Three charges: a lower bound from the local energy, built term by term

Particles 1, 2 and 3 move with masses 1, 10 and 0.5 and charges −1, −1 and 4, and their centre of mass is at rest. The distances of 1 and 2 from 3 are a and b, and from each other u. Throughout, ∇² stands for Σ∇ᵢ²/mᵢ and ∇f·∇g for Σ∇ᵢf·∇ᵢg/mᵢ, summed over the moving particles. E is the ground-state energy. In units with ħ = 1, in which the Coulomb energy of unit charges at unit distance is 1,
  H = −∇²/2 + V, with V = −4/a − 4/b + 1/u.
A large variational calculation gives E ≈ −6.2936 (computed), and the continuum starts at −80/21. The task is to prove a lower bound without a basis set.

The configurations are |a − b| ≤ u ≤ a + b. The cosines of the triangle's angles at 1, 2 and 3 are c₁ = (a² + u² − b²)/(2au), c₂ = (b² + u² − a²)/(2bu) and c = (a² + b² − u²)/(2ab). The lowest state is unique and has no nodes, so it is a function of a, b and u. With Δ = ∇²,
  |∇a|² = 3, |∇b|² = 21/10, |∇u|² = 11/10, ∇a·∇b = 2c, ∇a·∇u = c₁, ∇b·∇u = c₂/10, Δa = 6/a, Δb = 21/(5b), Δu = 11/(5u).

The local energy of φ = exp(−S) is
  W = Hφ/φ = V + ΔS/2 − |∇S|²/2.
For any state ψ of this form, integration by parts gives ⟨ψ|H − W|ψ⟩ = ∫|∇ψ − ψ∇φ/φ|²/2 ≥ 0, so E ≥ inf W (Barta's inequality). Here S must be finite inside the region. It may have cusps, but no kink across a surface, which would add a delta function to W. W is concave in the coefficients of S, so optimizing them is a convex problem with one constraint for each configuration, and only a few constraints are active. Adding a multiple of f to S changes W at the rate Δf/2 − ∇S·∇f. It can raise the best bound by at most its coefficient times the sum of these rates, weighted by the active constraints' Lagrange multipliers. Limits are for ε → 0⁺. Where W diverges, the constraint is that its leading coefficient is not negative, and the rates are those of that coefficient. The rates use the printed coefficients. Multipliers and optimized values are only computed. The multipliers add up to 1, apart from those where W diverges, and negligible ones are left out. “Proved” means that W ≥ the bound, with its denominators cleared, was verified rigorously for all configurations by Bernstein subdivision. Proved bounds are rounded down, and the gaps and their percentages come from the bounds and E as printed.

Start with S = αa + βb + γu, for which
  W = (3α − 4)/a + (21β − 40)/(10b) + (11γ + 10)/(10u) − 3α²/2 − 21β²/20 − 11γ²/20 − 2αβc − αγc₁ − βγc₂/10.
With γ = 0, β = 1.91 and α = 1.34, E ≥ −11.7 is proved, which leaves a gap of 5.4 to the computed E.
At the optimum, the active constraints are:
  (1) a = 1/ε + 1, b = 1, u = 1/ε (particle 1 far away, in line on the same side of 3): W → −1.5α² − 2αβ − αγ − 1.05β² + 0.1βγ − 0.55γ² + 2.1β − 4, multiplier 0.5
  (2) a = 1, b = 1/ε + 1, u = 1/ε (particle 2 far away, in line on the same side of 3): W → −1.5α² − 2αβ + αγ − 1.05β² − 0.1βγ − 0.55γ² + 3α − 4, multiplier 0.5
  (3) a = 1 + ε, b = ε, u = 1 (particle 2 at 3, in line on the same side of 3): εW → 2.1β − 4, multiplier 2.7
  (4) a = ε, b = 1 + ε, u = 1 (particle 1 at 3, in line on the same side of 3): εW → 3α − 4, multiplier 2.1
Constraint (1) lies on a = 1/ε + ℓ, b = ℓ, u = 1/ε for some ℓ, where
  W → (21β − 40)/(10ℓ) − 3(α + 2β/3 + γ/3)²/2 − 23(β − γ)²/60.

Each new term comes from a scan of simple ones, with constants sized from the variational wave function. Every candidate in turn is added, with all the coefficients roughly optimized, and one is picked by how much of the gap it closes, with a penalty for a long Δf. The other candidates shown are sampled afterwards, favouring those that gain, but leaving out any that beat it or nearly tie. Pairs of the candidates shown are tried too, though some may be skipped. A pair is kept only if it looks clearly better than those tried that include the term picked and have no tiny coefficient. The search also tries dropping a term that it added earlier, or changing any constant in it. These tries are reported only when they are adopted.

Round 1. About 190 candidates are tried for a term δf, including these:
  f = ab/(a + b), Δf = (21a⁴ + 20a³b + 20ab³ − 20abu² + 30b⁴)/(5ab(a + b)³).
  f = u/(5 + a + b), Δf = 11/(5u(5 + a + b)) − (10c₁ + c₂)/(5(5 + a + b)²) − 6u/(a(5 + a + b)²) − 21u/(5b(5 + a + b)²) + u(51 + 40c)/(5(5 + a + b)³).
  f = u/(2 + a + b), Δf = 11/(5u(2 + a + b)) − (10c₁ + c₂)/(5(2 + a + b)²) − 6u/(a(2 + a + b)²) − 21u/(5b(2 + a + b)²) + u(51 + 40c)/(5(2 + a + b)³).
One more from the sample is left out, because its weighted sum of rates is unreliable.
With all the coefficients optimized again:
  f | rates at (1), (2), (3), (4) | weighted sum | best δ | bound
  ab/(a + b) | −4.6, −4.8, 2.1, 3 | 7.3 | 0.11 | −10.8
  u/(5 + a + b) | 0, 0, −0.058, −0.083 | −0.33 | no gain (meaning under about 1% of what is left to gain)
  u/(2 + a + b) | 0, 0, −0.23, −0.33 | −1.3 | no gain
Keep ab/(a + b), so that S = αa + βb + γu + δab/(a + b).
With δ = 0.1, γ = 0.05, β = 1.81 and α = 1.24, E ≥ −11 is proved, which leaves a gap of 4.7.
At the optimum, the active constraints are:
  (1) a = 1/ε² + 1/ε, b = 1/ε, u = 1/ε² (both far away, in line on the same side of 3): W → −1.5α² − 2αβ − αγ − 2αδ − 1.05β² + 0.1βγ − 2.1βδ − 0.55γ² + 0.1γδ − 1.05δ², multiplier 0.86
  (2) a = 1/ε, b = 1/ε² + 1/ε, u = 1/ε² (both far away, in line on the same side of 3): W → −1.5α² − 2αβ + αγ − 3αδ − 1.05β² − 0.1βγ − 2βδ − 0.55γ² + γδ − 1.5δ², multiplier 0.14
  (3) a = 1 + ε, b = ε, u = 1 (particle 2 at 3, in line on the same side of 3): εW → 2.1β + 2.1δ − 4, multiplier 2.1
  (4) a = 0.395ε, b = ε, u = 1.395ε (both at 3, in line on opposite sides of 3): the coefficient of 1/ε in W, multiplier 1

Round 2. About 190 candidates are tried for a term ηf, including these:
  f = b²/(0.2 + b), Δf = 63/(5(0.2 + b)) − 63b/(5(0.2 + b)²) + 21b²/(5(0.2 + b)³).
  f = 1/(2 + a + b), Δf = −6/(a(2 + a + b)²) − 21/(5b(2 + a + b)²) + (51 + 40c)/(5(2 + a + b)³).
  f = ab/(1 + a + b + u).
  f = (b − u)²/(2 + b + u), Δf = 42(b − u)/(5b(2 + b + u)) − 22(b − u)/(5u(2 + b + u)) + 2(16 − c₂)/(5(2 + b + u)) − 21(b − u)²/(5b(2 + b + u)²) − 11(b − u)²/(5u(2 + b + u)²) − 4(b − u)/(2 + b + u)² + 2(16 + c₂)(b − u)²/(5(2 + b + u)³).
  f = (a − b)²/(5 + a + b), Δf = 12(a − b)/(a(5 + a + b)) − 42(a − b)/(5b(5 + a + b)) + (51 − 40c)/(5(5 + a + b)) − 6(a − b)²/(a(5 + a + b)²) − 21(a − b)²/(5b(5 + a + b)²) − 18(a − b)/(5(5 + a + b)²) + (51 + 40c)(a − b)²/(5(5 + a + b)³).
With all the coefficients optimized again:
  f | rates at (1), (2), (3), (4) | weighted sum | best η | bound
  b²/(0.2 + b) | −6.5, −6.5, 0, 0 | −6.5 | −1.3 | −9.9
  1/(2 + a + b) | 0, 0, −0.23, −2.4 | −2.9 | −2.7 | −8.2
  ab/(1 + a + b + u) | −3.2, −3.8, 0.7, 0 | −1.8 | −1.6 | −10.7
  (b − u)²/(2 + b + u) | 18, 0, −1.6, 0 | 12 | no gain
  (a − b)²/(5 + a + b) | 12, 16, −0.76, 0 | 11 | no gain
Keep 1/(2 + a + b), so that S = αa + βb + γu + δab/(a + b) + η/(2 + a + b).
With η = −3, δ = 1.17, γ = 1, β = 1.14 and α = 0.34, E ≥ −8.21 is proved, which leaves a gap of 1.9.
At the optimum, the active constraints are:
  (1) a = 1.16, b = 0.31, u = 0.85 (in line on the same side of 3): multiplier 0.46
  (2) a = 0.3, b = 0.4, u = 0.5 (90° apart as seen from 3): multiplier 0.31
  (3) a = 0.26, b = 1.16, u = 0.9 (in line on the same side of 3): multiplier 0.14
  (4) a = 1/ε² + 1/ε, b = 1/ε, u = 1/ε² (both far away, in line on the same side of 3): W → −1.5α² − 2αβ − αγ − 2αδ − 1.05β² + 0.1βγ − 2.1βδ − 0.55γ² + 0.1γδ − 1.05δ², multiplier 0.09

Round 3. About 190 candidates are tried for a term ζf, including these:
  f = ln(1 − a + b + u), Δf = −6/(a(1 − a + b + u)) + 21/(5b(1 − a + b + u)) + 11/(5u(1 − a + b + u)) − (31 − 20c − 10c₁ + c₂)/(5(1 − a + b + u)²).
  f = (a − b)²/(5 + a + b)², Δf = 12(a − b)/(a(5 + a + b)²) − 42(a − b)/(5b(5 + a + b)²) + (51 − 40c)/(5(5 + a + b)²) − 12(a − b)²/(a(5 + a + b)³) − 42(a − b)²/(5b(5 + a + b)³) − 36(a − b)/(5(5 + a + b)³) + 3(51 + 40c)(a − b)²/(5(5 + a + b)⁴).
  f = 1/(5 + a + u), Δf = −6/(a(5 + a + u)²) − 11/(5u(5 + a + u)²) + (41 + 20c₁)/(5(5 + a + u)³).
  f = b²/(1 + a + b + u), Δf = 63/(5(1 + a + b + u)) − 6b²/(a(1 + a + b + u)²) − 11b²/(5u(1 + a + b + u)²) − b(63 + 40c + 2c₂)/(5(1 + a + b + u)²) + 2b²(31 + 20c + 10c₁ + c₂)/(5(1 + a + b + u)³).
  f = ab/(a + b + u), Δf = 21a/(5b(a + b + u)) + 6b/(a(a + b + u)) + 4c/(a + b + u) − a(42 + 20c + c₂)/(5(a + b + u)²) − 11ab/(5u(a + b + u)²) − 2b(6 + 2c + c₁)/(a + b + u)² + 2ab(31 + 20c + 10c₁ + c₂)/(5(a + b + u)³).
  f = (a − b)²/(1 + u), Δf = 12(a − b)/(a(1 + u)) − 42(a − b)/(5b(1 + u)) + (51 − 40c)/(5(1 + u)) − 11(a − b)²/(5u(1 + u)²) + 2(a − b)(c₂ − 10c₁)/(5(1 + u)²) + 11(a − b)²/(5(1 + u)³).
  f = u²/(2 + a + b)², Δf = 33/(5(2 + a + b)²) − 12u²/(a(2 + a + b)³) − 42u²/(5b(2 + a + b)³) − 4u(10c₁ + c₂)/(5(2 + a + b)³) + 3u²(51 + 40c)/(5(2 + a + b)⁴).
With all the coefficients optimized again:
  f | rates at (1), (2), (3), (4) | weighted sum | best ζ | bound
  ln(1 − a + b + u) | 5.5, −3.7, −3.2, 0 | 0.94 | 0.50 | −7.88
  (a − b)²/(5 + a + b)² | −0.19, 0.13, −0.38, 0 | −0.10 | −2.2 | −7.96
  1/(5 + a + u) | 0.116, −0.159, −0.173, 0 | −0.020 | −9.1 | −8.06
  b²/(1 + a + b + u) | 0.68, 0.98, −3.1, 0 | 0.18 | 0.30 | −8.13
  ab/(a + b + u) | 0.21, 0.79, 2.2, −2.7 | 0.41 | 2.8 | −7.62
  (a − b)²/(1 + u) | −5.0, 2.8, −9.2, −1.2 | −2.8 | −0.31 | −7.43
  u²/(2 + a + b)² | 0.24, 0.0025, 0.49, 0 | 0.18 | 1.5 | −7.95
Keep (a − b)²/(1 + u), so that S = αa + βb + γu + δab/(a + b) + η/(2 + a + b) + ζ(a − b)²/(1 + u).
With ζ = −0.3, η = −1.3, δ = 0.22, γ = 0.9, β = 1.5 and α = 0.791, E ≥ −7.47 is proved, which leaves a gap of 1.2.
At the optimum, the active constraints are:
  (1) a = 0.84, b = 0.38, u = 0.68 (53° apart as seen from 3): multiplier 0.73
  (2) a = 0.26, b = 0.51, u = 0.51 (75° apart as seen from 3): multiplier 0.19
  (3) a = 1/ε² + 1/ε, b = 1/ε, u = 1/ε² (both far away, in line on the same side of 3): multiplier 0.08
  (4) a = ε², b = ε + ε², u = ε (both at 3, in line on the same side of 3): ε²W → 3α + 3δ − 3η/4 − 4, multiplier 0.18

Round 4. About 180 candidates are tried for a term κf, including these:
  f = au/(2 + a + u)², Δf = 11a/(5u(2 + a + u)²) + 6u/(a(2 + a + u)²) + 2c₁/(2 + a + u)² − 4a(11 + 5c₁)/(5(2 + a + u)³) − 4u(6 + c₁)/(2 + a + u)³ + 3au(41 + 20c₁)/(5(2 + a + u)⁴).
  f = (b − u)²/(3 + a)², Δf = 42(b − u)/(5b(3 + a)²) − 22(b − u)/(5u(3 + a)²) + 2(16 − c₂)/(5(3 + a)²) − 12(b − u)²/(a(3 + a)³) + 8(b − u)(c₁ − 2c)/(3 + a)³ + 18(b − u)²/(3 + a)⁴.
  f = (u − a)²/(5 + a + u)².
  f = ln(0.2 − a + b + u), Δf = −6/(a(0.2 − a + b + u)) + 21/(5b(0.2 − a + b + u)) + 11/(5u(0.2 − a + b + u)) − (31 − 20c − 10c₁ + c₂)/(5(0.2 − a + b + u)²).
One more from the sample is left out, because its weighted sum of rates is unreliable.
With all the coefficients optimized again:
  f | rates at (1), (2), (3), (4) | weighted sum | best κ | bound
  au/(2 + a + u)² | −0.12, 0.27, 0, 0 | −0.036 | −1.3 | −7.41
  (b − u)²/(3 + a)² | 0.21, 0.28, 0, 0 | 0.21 | 2.0 | −7.11
  (u − a)²/(5 + a + u)² | 0.037, 0.019, 0, 0 | 0.031 | 2.0 | −7.39
  ln(0.2 − a + b + u) | 0.33, −9.1, 0, −15 | −4.2 | −0.0064 | −7.41
Keep (b − u)²/(3 + a)², so that S = αa + βb + γu + δab/(a + b) + η/(2 + a + b) + ζ(a − b)²/(1 + u) + κ(b − u)²/(3 + a)².
With κ = 2, ζ = −0.36, η = −1.8, δ = 0.12, γ = 0.9, β = 1.55 and α = 0.77, E ≥ −7.13 is proved, which leaves a gap of 0.84.
At the optimum, the active constraints are:
  (1) a = 0.76, b = 0.33, u = 0.69 (65° apart as seen from 3): multiplier 0.72
  (2) a = 0.28, b = 1.02, u = 0.74 (in line on the same side of 3): multiplier 0.11
  (3) a = 1.2, b = 3.7, u = 2.5 (in line on the same side of 3): multiplier 0.07
  (4) a = 2.3, b = 1/ε + 2.3, u = 1/ε (particle 2 far away, in line on the same side of 3): multiplier 0.06
  (5) a = 1/ε², b = 1/ε, u = 1/ε² + 1/ε (both far away, in line on opposite sides of 3): multiplier 0.04
  (6) a = ε², b = ε + ε², u = ε (both at 3, in line on the same side of 3): ε²W → 3α + 3δ − 3η/4 − 4, multiplier 0.18
Constraint (4) lies on a = ℓ, b = 1/ε + ℓ, u = 1/ε for some ℓ, where
  W → (3α + 3δ − 6ζ − 4)/ℓ − 23(β + γ + ζ)²/60 + 3κ/(3 + ℓ)² − 18κℓ/(3 + ℓ)³ + 9κℓ²/(3 + ℓ)⁴ − 3(α + 2β/3 − γ/3 + δ − ζ/3 + 2κℓ/(3 + ℓ)² − 2κℓ²/(3 + ℓ)³)²/2.

Round 5. About 180 candidates are tried for a term νf, including these:
  f = ln(0.1 + (b − u)²), Δf = 42(b − u)/(5b(0.1 + (b − u)²)) − 22(b − u)/(5u(0.1 + (b − u)²)) + 2(16 − c₂)/(5(0.1 + (b − u)²)) + 4(b − u)²(c₂ − 16)/(5(0.1 + (b − u)²)²).
  f = ln(3 + u²), Δf = 33/(5(3 + u²)) − 22u²/(5(3 + u²)²).
  f = ln(0.2 + (a − b)²), Δf = 12(a − b)/(a(0.2 + (a − b)²)) − 42(a − b)/(5b(0.2 + (a − b)²)) + (51 − 40c)/(5(0.2 + (a − b)²)) + 2(40c − 51)(a − b)²/(5(0.2 + (a − b)²)²).
  f = u²/(0.5 + a + b)², Δf = 33/(5(0.5 + a + b)²) − 12u²/(a(0.5 + a + b)³) − 42u²/(5b(0.5 + a + b)³) − 4u(10c₁ + c₂)/(5(0.5 + a + b)³) + 3u²(51 + 40c)/(5(0.5 + a + b)⁴).
With all the coefficients optimized again:
  f | rates at (1), (2), (3), (4), (5), (6) | weighted sum | best ν | bound
  ln(0.1 + (b − u)²) | −8.1, −15, −11, −5.5, 0, 0 | −8.6 | −0.0025 | −7.09
  ln(3 + u²) | 0.14, 0.92, 0.35, 0, 0, 0 | 0.23 | 1.9 | −6.85
  ln(0.2 + (a − b)²) | −5.6, −17, −1.4, 0, 0, 0 | −6 | −0.0029 | −7.09
  u²/(0.5 + a + b)² | 0.99, 2.8, 1.1, 0, 0, 0 | 1.1 | 0.17 | −6.97
Keep ln(3 + u²), so that S = αa + βb + γu + δab/(a + b) + η/(2 + a + b) + ζ(a − b)²/(1 + u) + κ(b − u)²/(3 + a)² + ν ln(3 + u²).
With ν = 2, κ = 1.8, ζ = −0.46, η = −2.3, δ = −0.04, γ = −0.06, β = 1.52 and α = 0.8, E ≥ −6.87 is proved, which leaves a gap of 0.58.

In all, S = 0.8a + 1.52b − 0.06u − 0.04ab/(a + b) − 2.3/(2 + a + b) − 0.46(a − b)²/(1 + u) + 1.8(b − u)²/(3 + a)² + 2 ln(3 + u²)
gives E ≥ −6.87. The gap is 11% of the first one, and 23% of the binding energy. Optimized, all the terms give −6.85, and leaving out one that was added earlier would give:
  without ab/(a + b): −6.86
  without 1/(2 + a + b): −10.4
  without (a − b)²/(1 + u): −7.69
  without (b − u)²/(3 + a)²: −7.16